The transverse-field Ising model on a supertetrahedron, at Γ = 1

With Pauli matrices on 10 sites, H = C − Γ Σ Xᵢ and C = Σ J ZᵢZⱼ over 24 bonds:
J = 1 on 2–5, 2–9, 3–6, 3–8, 4–7, 4–10, 5–8, 6–10, 7–9
J = −1 on 1–5, 1–6, 1–7, 2–8, 3–10, 4–9, 5–6, 5–7, 5–9, 6–7, 6–8, 7–10, 8–9, 8–10, 9–10
Bound the lowest energy E₀.

Bounds are rounded outwards (lower ones down, upper ones up), and the values g(b) are rounded down before they are summed. Errors come from the printed bounds.

C is least, −12, in 4 configurations, such as {2,3,4} down, which frustrates 2–8, 3–10, 4–9, 5–8, 6–10, 7–9. So −12 − 10×1 = −22 ≤ E₀ ≤ −12. Give each site half of its bonds' energy, of size at most ½Σ|J|. Xᵢ anticommutes with that, so E₀ ≥ −4×√(1² + 1.5²) − 6×√(1² + 3²) ≥ −26.185. That ignores frustration. Sharing out only 0.25C, and bounding the rest by C's minimum, E₀ ≥ −0.75×12 − 4×√(1² + 0.375²) − 6×√(1² + 0.75²) ≥ −20.773.

No off-diagonal element is positive, so E₀ ≥ min Hψ/ψ over configurations, for any ψ > 0 (Barta). Take ψ = r^(C/2) with r = 0.708. If flipping site i raises C by 2bᵢ, then Hψ/ψ = Σ g(bᵢ) with g(b) = −b/2 − 0.708ᵇ, which is at least −3.126 at b = 6, −2.252 at 4, −1.855 at 3, −1.502 at 2, −1.208 at 1, −1 at 0, −0.913 at −1, −0.995 at −2, −1.318 at −3, −1.98 at −4, −4.94 at −6. The worst configuration at each value of C:
C | configurations | down spins of the worst | Hψ/ψ
−12 | 4 | {2,3,4} | 3g(4) + g(3) + 3g(2) + 3g(1) ≥ −16.741
−10 | 36 | {2,4,8} | g(6) + g(4) + 2g(3) + g(2) + 2g(1) + 3g(0) ≥ −16.006
−8 | 60 | {2,3,4,8} | g(6) + g(4) + 2g(3) + g(2) + g(1) + 2g(0) + g(−1) + g(−2) ≥ −15.706
−6 | 44 | {2,3,8} | g(6) + 2g(3) + 3g(2) + 2g(−1) + 2g(−2) ≥ −15.158
−4 | 120 | {4,8} | 2g(4) + g(3) + g(2) + 2g(1) + g(0) + 2g(−2) + g(−3) ≥ −14.585
−2 | 216 | {3,4,8} | 2g(4) + g(3) + g(2) + g(1) + g(0) + g(−1) + g(−2) + g(−3) + g(−4) ≥ −15.275
0 | 136 | {3,8} | g(4) + g(3) + 2g(2) + g(0) + 2g(−1) + g(−2) + g(−3) + g(−4) ≥ −14.23
2 | 72 | {2,4,5,8} | 2g(2) + 4g(1) + 3g(−2) + g(−6) ≥ −15.761
4 | 132 | {2,3,4,5,8} | g(2) + 3g(1) + 2g(0) + g(−1) + g(−2) + g(−4) + g(−6) ≥ −15.954
6 | 132 | {3,4,5,8} | g(2) + 2g(1) + 2g(0) + 2g(−1) + 2g(−4) + g(−6) ≥ −16.644
8 | 60 | {3,5,8} | g(1) + 2g(0) + 3g(−1) + 2g(−2) + g(−4) + g(−6) ≥ −14.857
10 | 12 | {1,3,5,8} | 4g(−1) + 5g(−2) + g(−6) ≥ −13.567
So Barta's bound is E₀ ≥ −16.741.

The eigenvector certifies −15.25200 ≤ E₀ ≤ −15.25199. It has mean X ≈ 0.63, and weight ≈ 0.23 on the 4 minima of C. Optimized Barta and Rayleigh bounds, with sizes counted after symmetry, and errors from that upper end relative to the 3.25199 that it gains below −12:
  log ψ ∝ C (1 parameter): −16.727 (45%) and −15.044 (6.4%)
  a weight per bond (8 parameters): −15.831 (18%) and −15.176 (2.3%)
  + ZᵢZⱼ at distance 2 (15 parameters): −15.623 (11%) and −15.220 (0.98%)
  + any function of each bᵢ (25 parameters, 0.1 s): −15.357 (3.2%) and −15.2479 (0.13%)
Minimizing ⟨H⟩ subject only to ⟨O†O⟩ ≥ 0 needs no enumeration. It gives −16.077 (25%; 49 moments) with O spanned by 1 and single Paulis, −16.045 (24%; 160 moments) with bond ZZ too and −15.287 (1.1%; 1282 moments, 1 s) with all bond strings.

The two simple lower bounds at other fields, each retuned, with wC shared out among the sites and the rest bounded by C's minimum:
Γ | w | anticommutation ≥ | r | Barta ≥ | E₀ ≤
0.25 | 0.05 | −14.20 | 0.534 | −12.72 | −12.18
3 | 0.7 | −38.29 | 0.857 | −33.07 | −32.01
10 | 1 | −103.09 | 0.9515 | −100.98 | −100.60